Three proposed lower bounds for masses 2, 1 and ∞ and charges −1, −3/4 and 3

In the 3D continuum (ħ = 1), three particles with masses 2, 1 and ∞ and charges −1, −3/4 and 3 have
H = p₁²/4 + p₂²/2 + 3/(4r₁₂) − 3/r₁₃ − 9/(4r₂₃).
E is the bottom of the spectrum, with particle 3 fixed.
Test these claims.
(a) The exact ground state has ⟨1/r₁₂⟩ ≥ 1/(⟨r₁₃⟩ + ⟨r₂₃⟩), and 1s orbitals have ⟨r⟩ = 1/4 and 2/3, so E ≥ −369/32 + (3/4)/(1/4 + 2/3).
(b) In exp(−6r₁₃ − 9r₂₃/4), H has a mean of −10.0606 and a variance of 1.683. Free particles have energy 0, so by Temple's inequality E ≥ −10.0606 − 1.683/10.0606.
(c) In exp(−6r₁₃ − 9r₂₃/4), H has a mean of −10.0606 and a variance of 1.683. The continuum starts at −9, so by Temple's inequality E ≥ −10.0606 − 1.683/(10.0606 − 9).

Final and intermediate bounds are rounded outwards (lower ones down, upper ones up) unless marked otherwise, with their coefficients rounded in the safe direction and a claim's variance up. The gap comes from the printed bounds.

1. A trial state. Any state's mean energy bounds E from above. Put r₁₂ = x + y, r₁₃ = x + z, r₂₃ = y + z, with volume r₁₂r₁₃r₂₃ dx dy dz. For the weight exp(−αx − βy − γz), let Π = αβγ. In units of 1/Π³, the overlap (the integral of 1) is 2(α + β + γ)(αβ + αγ + βγ) − 4Π, and the integral of 1/r₁₂ is 2α²β² + (α + β + γ)Π. By parts, ψ = e^(−F) has ⟨p²⟩ = ⟨∇²F⟩/2. Take ψ = exp(−11r₁₃/2 − 3r₂₃/2).
ψ² has (α, β, γ) = (11, 3, 14), Π = 462 and overlap 2·28·229 − 4·462 = 10976. 1/r₁₂ gives 2·33² + 12936 = 15114, 1/r₁₃ gives 2·154² + 12936 = 60368 and 1/r₂₃ gives 2·42² + 12936 = 16464.
Then p₁² gives (11/2)·60368 = 332024 and p₂² gives (3/2)·16464 = 24696. The kinetic energy is (1/4)·332024 + (1/2)·24696 = 95354 and the net attraction is −(3/4)·15114 + 3·60368 + (9/4)·16464 = 413625/2.
Multiplying the exponents by λ gives ⟨H⟩ ≤ 8.6875λ² − 18.8422λ. At λ ≈ 1.084, E ≤ −18.8422²/(4·8.6875) ≤ −10.216.

2. A bound that holds. Without 3/(4r₁₂) the ground state is exp(−6r₁₃ − 9r₂₃/4), at −9 − 81/32 = −369/32, and the next level is 243/128 higher. The bare ground state has ⟨r₁₂⟩ = 3/12 + 3/(9/2) − (3·6² + 7·6·(9/4) + 3·(9/4)²)/(2·(33/4)³) ≤ 0.7229, so by Cauchy–Schwarz 3/(4r₁₂) is at least (3/4)/0.7229 times its projector. That lifts this one state and leaves the next level where it is.
E ≥ −369/32 + min((3/4)/0.7229, 243/128) ≥ −10.494.

3. The claims.
(a) comes to −10.713 (rounded up). That's true, as E ≥ −10.494, but the argument fails. Those radii belong to the bare orbitals, and nothing here bounds the exact state's.
(b) comes to about −10.228, which the bounds here don't decide, though a numerical estimate of E, −10.233 (uncertified), is below it. The argument fails. Temple needs the rest of the spectrum to lie above 0, but a continuum already starts at −9.
(c) comes to −11.647 (rounded up). That's true, as E ≥ −10.494, but the argument fails. Temple needs a lower bound on the second level, and the tail −3/(2r) puts infinitely many levels below −9. Dropping the repulsion proves only that the second level is at least −1233/128.

Result: −10.494 ≤ E ≤ −10.216. The gap is 2.7% of the trial state's total binding, 10.216.